H₅⁴⁺ as a bow tie: a lower bound from the local energy, built term by term

An electron moves around these fixed nuclei, with positions (x, y, z) in bohr:
  1: charge 1 at (0, 0, 0)
  2: charge 1 at (1.57, 0.72, 0)
  3: charge 1 at (1.57, −0.72, 0)
  4: charge 1 at (−1.57, 0.72, 0)
  5: charge 1 at (−1.57, −0.72, 0)
E is the ground-state energy. In atomic units, without the constant repulsion between the nuclei, H = −∇²/2 + V, where V is the sum over the nuclei of −(charge)/(distance from the nucleus). Write Δ for ∇².
A variational calculation with many Gaussians gives E ≈ −2.8353 (computed). The task is to prove a lower bound without a basis set.

Terms that are alike share a coefficient, and are written as sums:
  Σ is over all the nuclei
  Σ_A is over nucleus 1
  Σ_B is over nuclei 2, 3, 4 and 5
  Σ_K is over the pairs (2, 3) and (4, 5), 1.4 apart
  Σ_L is over the pairs (1, 2), (1, 3), (1, 4) and (1, 5), 1.7 apart
  Σ_T is over the triples (1, 2, 3) and (1, 4, 5)
Inside a sum, a, b and d are the electron's distances from the first, second and third nucleus. So |∇a| = 1 and Δa = 2/a, and c = ∇a·∇b is the cosine of the angle between the directions to the two nuclei. Also r² = x² + y² + z².

The local energy of φ = exp(−S) is
  W = Hφ/φ = V + ΔS/2 − |∇S|²/2.
For any state ψ, integration by parts gives ⟨ψ|H − W|ψ⟩ = ∫|∇ψ − ψ∇φ/φ|²/2 ≥ 0, so E ≥ inf W (Barta's inequality). Here S must be finite inside the region. It may have cusps, but no kink across a surface, which would add a delta function to W. W is concave in the coefficients of S, so optimizing them is a convex problem with one constraint for each configuration, and only a few constraints are active. Adding a multiple of f to S changes W at the rate Δf/2 − ∇S·∇f. It can raise the best bound by at most its coefficient times the sum of these rates, weighted by the active constraints' Lagrange multipliers. Limits are for ε → 0⁺. Where W diverges, the constraint is that its leading coefficient is not negative, and the rates are those of that coefficient. The rates use the printed coefficients. Multipliers and optimized values are only computed. The multipliers add up to 1, apart from those where W diverges, and negligible ones are left out. “Proved” means that W ≥ the bound was verified for all configurations by interval arithmetic on boxes, with 1/r as a coordinate far away, and with each pole bounded through its coefficient. Proved bounds are rounded down, and the gaps and their percentages come from the bounds and E as printed.

Start with S = α Σ_A(a) + β Σ_B(a), a product of orbitals on all the nuclei. W's poles at the nuclei must not be negative, so α ≥ 1 and β ≥ 1. But far away all the ∇a are parallel, so |∇S|² tends to at least 25, and the best bound is only −25/2. S needs each cusp only near its own nucleus.

Each new term comes from a scan of simple ones, with additive constants sized from the variational calculation. Every candidate in turn is added, with all the coefficients roughly optimized, and one is picked by how close its bound comes to the computed E, with a penalty for a long formula. The other candidates shown are sampled afterwards, favouring those that gain, but leaving out any that beat it or nearly tie. Pairs of the candidates shown are tried too, though some may be skipped. A pair is kept only if it looks clearly better than those tried that include the term picked and have no tiny coefficient. The search also tries dropping a term that it added earlier, or changing any additive constant in it. These tries are reported only when they are adopted.

Round 1. About 140 candidates are tried for a term γf, including these:
  f = Σ_A(√(3 + a²)), Δf = Σ_A(3/√(3 + a²) − a²/((3 + a²)√(3 + a²))).
  f = Σ_L(a/(a + b)), Δf = Σ_L(2/(a(a + b)) − 2(2 + c)/(a + b)² − 2a/(b(a + b)²) + 4a(1 + c)/(a + b)³).
  f = ln(2 Σ_A(exp(−a)) + Σ_B(exp(−a))).
  f = Σ_K(1/(a² + b²)), Δf = Σ_K(−12/(a² + b²)² + 8a²/(a² + b²)³ + 8b²/(a² + b²)³ + 16abc/(a² + b²)³).
With all the coefficients optimized again:
  f | best γ | bound
  Σ_A(√(3 + a²)) | −3.9 | −3.48
  Σ_L(a/(a + b)) | no gain (meaning under about 1% of what is left to gain)
  ln(2 Σ_A(exp(−a)) + Σ_B(exp(−a))) | −1.5 | −2.89
  Σ_K(1/(a² + b²)) | no gain
Keep ln(2 Σ_A(exp(−a)) + Σ_B(exp(−a))), so that S = α Σ_A(a) + β Σ_B(a) + γ ln(2 Σ_A(exp(−a)) + Σ_B(exp(−a))).
With γ = −1.53, β = 0.144 and α = −0.11, E ≥ −2.894 is proved, which leaves a gap of 0.059 to the computed E.
At the optimum, the active constraints are:
  (1) (0, 0, 0.6), 0.60 from nucleus 1: multiplier 0.5
  (2) (1.01, 0, 0.56), 1.1 from nuclei 2 and 3: multiplier 0.31
  (3) (2, 0.9, 0), 0.47 from nucleus 2: multiplier 0.19

Round 2. About 120 candidates are tried for a term δf, including these:
  f = ln(Σ(1/(2 + a)²)), for which, with m for the sum, ∇m = Σ((−2/(2 + a)³)∇a), Δm = Σ(6/(2 + a)⁴ − 4/(a(2 + a)³)) and Δf = Δm/m − |∇m|²/m².
  f = Σ_B(√(1 + a²)), Δf = Σ_B(3/√(1 + a²) − a²/((1 + a²)√(1 + a²))).
  f = y²/(3 + r²), Δf = 2/(3 + r²) − 14y²/(3 + r²)² + 8r²y²/(3 + r²)³.
  f = z²/√(0.3 + r²), Δf = −7z²/((0.3 + r²)√(0.3 + r²)) + 3r²z²/((0.3 + r²)²√(0.3 + r²)) + 2/√(0.3 + r²).
  f = Σ_T(ln(a + b + d)).
  f = y²/(3 + r²)², Δf = 2/(3 + r²)² − 28y²/(3 + r²)³ + 24r²y²/(3 + r²)⁴.
  f = Σ_B(1/(1 + a²)), Δf = Σ_B(8a²/(1 + a²)³ − 6/(1 + a²)²).
With all the coefficients optimized again:
  f | rates at (1), (2), (3) | weighted sum | best δ | bound
  ln(Σ(1/(2 + a)²)) | 0.049, 0.0028, 0.30 | 0.082 | 0.23 | −2.885
  Σ_B(√(1 + a²)) | 0.724, 1.03, −2.86 | 0.14 | 0.14 | −2.874
  y²/(3 + r²) | 0.30, 0.23, −0.046 | 0.21 | 0.037 | −2.885
  z²/√(0.3 + r²) | −1.9, −0.21, 0.44 | −0.93 | −0.0063 | −2.888
  Σ_T(ln(a + b + d)) | 0.026, 0.20, −1.1 | −0.13 | −0.034 | −2.889
  y²/(3 + r²)² | 0.089, 0.053, 0.0043 | 0.062 | 0.097 | −2.886
  Σ_B(1/(1 + a²)) | 0.33, −0.024, 0.031 | 0.16 | 0.081 | −2.884
Keep Σ_B(√(1 + a²)), so that S = α Σ_A(a) + β Σ_B(a) + γ ln(2 Σ_A(exp(−a)) + Σ_B(exp(−a))) + δ Σ_B(√(1 + a²)).
With δ = 0.14, γ = −1.61, β = 0.035 and α = −0.171, E ≥ −2.876 is proved, which leaves a gap of 0.041.
At the optimum, the active constraints are:
  (1) (0, 0, 0.68), 0.68 from nucleus 1: multiplier 0.88
  (2) (2.4, 0.9, 0), 0.85 from nucleus 2: multiplier 0.09
  (3) (1.64, 0.77, 0), 0.086 from nucleus 2: multiplier 0.03

Round 3. About 120 candidates are tried for a term ηf, including these:
  f = ln(0.5 Σ_A(exp(−0.8a)) + Σ_B(exp(−0.8a))).
  f = Σ_L(ln(0.3 + (a − b)²)), Δf = Σ_L(4(a − b)/(a(0.3 + (a − b)²)) − 4(a − b)/(b(0.3 + (a − b)²)) + 4(1 − c)/(0.3 + (a − b)²) + 8(a − b)²(c − 1)/(0.3 + (a − b)²)²).
  f = Σ_L(ln(1 + (a − b)²)), Δf = Σ_L(4(a − b)/(a(1 + (a − b)²)) − 4(a − b)/(b(1 + (a − b)²)) + 4(1 − c)/(1 + (a − b)²) + 8(a − b)²(c − 1)/(1 + (a − b)²)²).
  f = ln(0.5 Σ_A(exp(−2a)) + Σ_B(exp(−2a))).
One more from the sample is left out, because its weighted sum of rates is unreliable.
With all the coefficients optimized again:
  f | rates at (1), (2), (3) | weighted sum | best η | bound
  ln(0.5 Σ_A(exp(−0.8a)) + Σ_B(exp(−0.8a))) | 0.15, 0.77, −4.6 | 0.063 | 0.074 | −2.869
  Σ_L(ln(0.3 + (a − b)²)) | −2.6, −2.3, −12 | −2.9 | −0.00051 | −2.873
  Σ_L(ln(1 + (a − b)²)) | −0.81, −1.3, −9.3 | −1.1 | −0.0020 | −2.872
  ln(0.5 Σ_A(exp(−2a)) + Σ_B(exp(−2a))) | 0.67, 1.6, −18 | 0.19 | 0.058 | −2.864
Keep ln(0.5 Σ_A(exp(−2a)) + Σ_B(exp(−2a))), so that S = α Σ_A(a) + β Σ_B(a) + γ ln(2 Σ_A(exp(−a)) + Σ_B(exp(−a))) + δ Σ_B(√(1 + a²)) + η ln(0.5 Σ_A(exp(−2a)) + Σ_B(exp(−2a))).
With η = 0.06, δ = 0.15, γ = −1.82, β = 0.023 and α = −0.246, E ≥ −2.866 is proved, which leaves a gap of 0.031.
At the optimum, the active constraints are:
  (1) (1.07, 0, 0.84), 1.2 from nuclei 2 and 3: multiplier 0.87
  (2) (0, 0, 0.43), 0.43 from nucleus 1: multiplier 0.13
  (3) (1.57 + ε, 0.72, 0), on nucleus 2: εW → β − 0.6γ − 1.86η − 1 (to three digits), multiplier 0.24
  (4) (ε, 0, 0), on nucleus 1: εW → α − 0.738γ − 1.6η − 1 (to three digits), multiplier 0.13

Round 4. About 110 candidates are tried for a term ζf, including these:
  f = y²/(3 + r²).
  f = Σ_L(1/(0.3 + ab)), Δf = Σ_L(−2a/(b(0.3 + ab)²) − 2b/(a(0.3 + ab)²) − 2c/(0.3 + ab)² + 2a²/(0.3 + ab)³ + 2b²/(0.3 + ab)³ + 4abc/(0.3 + ab)³).
  f = ln(Σ(1/(0.5 + a)⁴)), for which, with m for the sum, ∇m = Σ((−4/(0.5 + a)⁵)∇a), Δm = Σ(20/(0.5 + a)⁶ − 8/(a(0.5 + a)⁵)) and Δf = Δm/m − |∇m|²/m².
  f = Σ_K(ln(0.3 + ab)), Δf = Σ_K(2a/(b(0.3 + ab)) + 2b/(a(0.3 + ab)) + 2c/(0.3 + ab) − a²/(0.3 + ab)² − b²/(0.3 + ab)² − 2abc/(0.3 + ab)²).
  f = Σ_K(1/(1 + ab)), Δf = Σ_K(−2a/(b(1 + ab)²) − 2b/(a(1 + ab)²) − 2c/(1 + ab)² + 2a²/(1 + ab)³ + 2b²/(1 + ab)³ + 4abc/(1 + ab)³).
With all the coefficients optimized again:
  f | rates at (1), (2), (3), (4) | weighted sum | best ζ | bound
  y²/(3 + r²) | 0.21, 0.31, 0, 0 | 0.22 | 0.047 | −2.8552
  Σ_L(1/(0.3 + ab)) | 1.5, 3.7, −19, −77 | −13 | no gain
  ln(Σ(1/(0.5 + a)⁴)) | 2.0, −1.6, −7.9, −7.9 | −1.4 | −0.0014 | −2.8635
  Σ_K(ln(0.3 + ab)) | −0.57, 0.083, 4.8, 0 | 0.67 | 0.016 | −2.8618
  Σ_K(1/(1 + ab)) | 0.19, 0.10, −1.4, 0 | −0.16 | −0.061 | −2.8612
Keep y²/(3 + r²), so that S = α Σ_A(a) + β Σ_B(a) + γ ln(2 Σ_A(exp(−a)) + Σ_B(exp(−a))) + δ Σ_B(√(1 + a²)) + η ln(0.5 Σ_A(exp(−2a)) + Σ_B(exp(−2a))) + ζy²/(3 + r²).
With ζ = 0.05, η = 0.045, δ = 0.15, γ = −1.771, β = 0.022 and α = −0.232, E ≥ −2.8562 is proved, which leaves a gap of 0.021.

So far, S = −0.232 Σ_A(a) + 0.022 Σ_B(a) − 1.771 ln(2 Σ_A(exp(−a)) + Σ_B(exp(−a))) + 0.15 Σ_B(√(1 + a²)) + 0.045 ln(0.5 Σ_A(exp(−2a)) + Σ_B(exp(−2a))) + 0.05y²/(3 + r²)
gives E ≥ −2.8562. The gap is 0.74% of the binding energy, −E.

The search went further. Those steps are left out, as each gained little or was not proved, but they did lead to a better bound. The best one proved is E ≥ −2.8547, which leaves a gap of 0.019, and comes from
  S = −0.228 Σ_A(a) + 0.02 Σ_B(a) − 1.76 ln(2 Σ_A(exp(−a)) + Σ_B(exp(−a))) + 0.15 Σ_B(√(1 + a²)) + 0.04 ln(0.5 Σ_A(exp(−2a)) + Σ_B(exp(−2a))) + 0.073y²/(3 + r²) − 0.009y²/(1 + r²)².